Consistent marginals for the spin-(½, 1) Heisenberg chain with rhombic anisotropy

Each cell n ∈ ℤ has spins aₙ and bₙ of lengths ½ and 1 (ħ = 1), and

H = Σₙ [aₙ·bₙ + bₙ·aₙ₊₁ − 0.25 [(bˣₙ)² − (bʸₙ)²]].

Bound the ground-state energy per cell, e, by requiring a cluster's density matrix to look translation invariant.

Gaps and percentages come from the printed, rounded numbers, unless stated otherwise.

On the consecutive sites b₁, a₂, b₂, a₃, b₃ (written b₁…b₃), sharing each term equally among its copies gives

K = (1/2) (a₂·b₂ + a₃·b₃ + b₁·a₂ + b₂·a₃) − (1/12) [(bˣ₁)² − (bʸ₁)² + (bˣ₂)² − (bʸ₂)² + (bˣ₃)² − (bʸ₃)²],

whose translates add up to H. The sectors of K begin at −1.582804 for even parity of the number of steps down from all spins up and −1.564 for odd. So e ≥ −1.5829 (bounds are verified and rounded outwards). Averaged over translations, the true state has the same reduced density matrix (marginal) on b₁a₂b₂ and b₂a₃b₃, and minimizing ⟨K⟩ under that condition raises the bound to −1.5593. To see what matters, each row below requires one more operator to have the same mean on all its copies in the cluster. Each was picked for its gain and simplicity, from up to 13 tried at that step.

operator | copies' means in the previous optimal density matrix | e ≥ | part of the full gain so far | lost if only this row is dropped (from unrounded values)
(bˣₙ)² − (bʸₙ)² | 0.54, 0.33, 0.54 | −1.5758 | 30% | 32%
aₙ·bₙ | −0.68, −0.79 | −1.5664 | 70% | 8%
bʸₙaʸₙ₊₁(bᶻₙ₊₁)² | −0.128, −0.107 | −1.5645 | 78% | 6%
bᶻₙaᶻₙ₊₁(bᶻₙ₊₁)² | −0.222, −0.210 | −1.5637 | 81% | 2%
(bˣₙ)²aˣₙ₊₁bˣₙ₊₁ | −0.333, −0.321 | −1.5629 | 85% | 8%
aˣₙbˣₙ | −0.322, −0.332 | −1.5623 | 87% | 5%
bₙ·aₙ₊₁ | −0.738, −0.746 | −1.5618 | 89% | 2%

The multipliers of these conditions add terms that cancel between translates. Rounded, they give the certificate

K′ = 0.7 a₂·b₂ + 0.3 a₃·b₃ + 0.65 b₁·a₂ + 0.35 b₂·a₃ − 0.05 [(bˣ₁)² − (bʸ₁)²] − 0.2 [(bˣ₂)² − (bʸ₂)²] − 0.2 bʸ₁aʸ₂(bᶻ₂)² + 0.2 bʸ₂aʸ₃(bᶻ₃)² − 0.1 bᶻ₁aᶻ₂(bᶻ₂)² + 0.1 bᶻ₂aᶻ₃(bᶻ₃)² − 0.35 (bˣ₁)²aˣ₂bˣ₂ + 0.35 (bˣ₂)²aˣ₃bˣ₃ + 0.2 aˣ₂bˣ₂ − 0.2 aˣ₃bˣ₃.

The sectors of K′ begin at −1.5624 for even parity and −1.545 for odd. So e ≥ −1.5624. The last row's −1.5618 uses the multipliers before rounding, and the full −1.5593 uses all the conditions, in separate certificates.

Matrix-product states of bond dimension χ give e ≤ −1.526 (χ = 2), −1.5320 (χ = 4) and −1.5324 (χ = 8 to 32). The best product state found has −1.1328, so the correlation energy is about 0.3996. The table's three lower bounds impose no condition, equal means for the terms of H, and equal marginals. The gap from the third to −1.5324 is given relative to the correlation energy.

best cluster tried of each length | states | no condition | terms of H | marginals | gap | time
b₁a₂b₂ | 18 | −1.609 | −1.609 | −1.609 | 19% | 0.03 s
a₁…b₂ | 36 | −1.740 | −1.602 | −1.600 | 17% | 0.03 s
b₁…b₃ | 108 | −1.5829 | −1.5661 | −1.5593 | 6.7% | 0.07 s
a₁…b₃ | 216 | −1.635 | −1.558 | −1.545 | 3.2% | 0.4 s
a₁…a₄ | 432 | −1.663 | −1.557 | −1.5419 | 2.4% | 3 s

Hence −1.5419 ≤ e ≤ −1.5324. The lower bound comes from the marginals on a₁…a₄, by a separate certificate that is not printed. On a₁…a₄, operators outside H close 61% of the gap left at −1.557.

uncertified mean | optimum on 5 spins | on 7 | trial state
aₙ·bₙ | −0.729 | −0.722 | −0.720
bₙ·aₙ₊₁ | −0.729 | −0.722 | −0.720
(bˣₙ)² − (bʸₙ)² | 0.406 | 0.393 | 0.368
bʸₙaʸₙ₊₁(bᶻₙ₊₁)² | −0.133 | −0.121 | −0.108
bᶻₙaᶻₙ₊₁(bᶻₙ₊₁)² | −0.242 | −0.202 | −0.141
(bˣₙ)²aˣₙ₊₁bˣₙ₊₁ | −0.312 | −0.325 | −0.349
aˣₙbˣₙ | −0.323 | −0.332 | −0.350

The optimum has entropy under 0.01 bits on b₁…b₃ but 1.57 on b₁a₂b₂, a drop that no translation-invariant state can have. On a₁…a₄ the drop is 0.77 bits.

With coefficient g on O = (bˣₙ)² − (bʸₙ)², equal marginals within a₁…b₃ and freshly optimized trial states with χ ≤ 16 give:

g | e ≥ | e ≤ | product state | gap | ⟨O⟩ at the optimum | in the trial state
−0.125 | −1.4988 | −1.4897 | −1.0645 | 2.1% | 0.330 | 0.315
−0.25 | −1.545 | −1.5324 | −1.1328 | 3.2% | 0.393 | 0.368
−0.375 | −1.597 | −1.581 | −1.205 | 4.3% | 0.438 | 0.414
−0.5 | −1.654 | −1.635 | −1.281 | 5.4% | 0.477 | 0.457
−0.75 | −1.782 | −1.760 | −1.443 | 6.9% | 0.546 | 0.534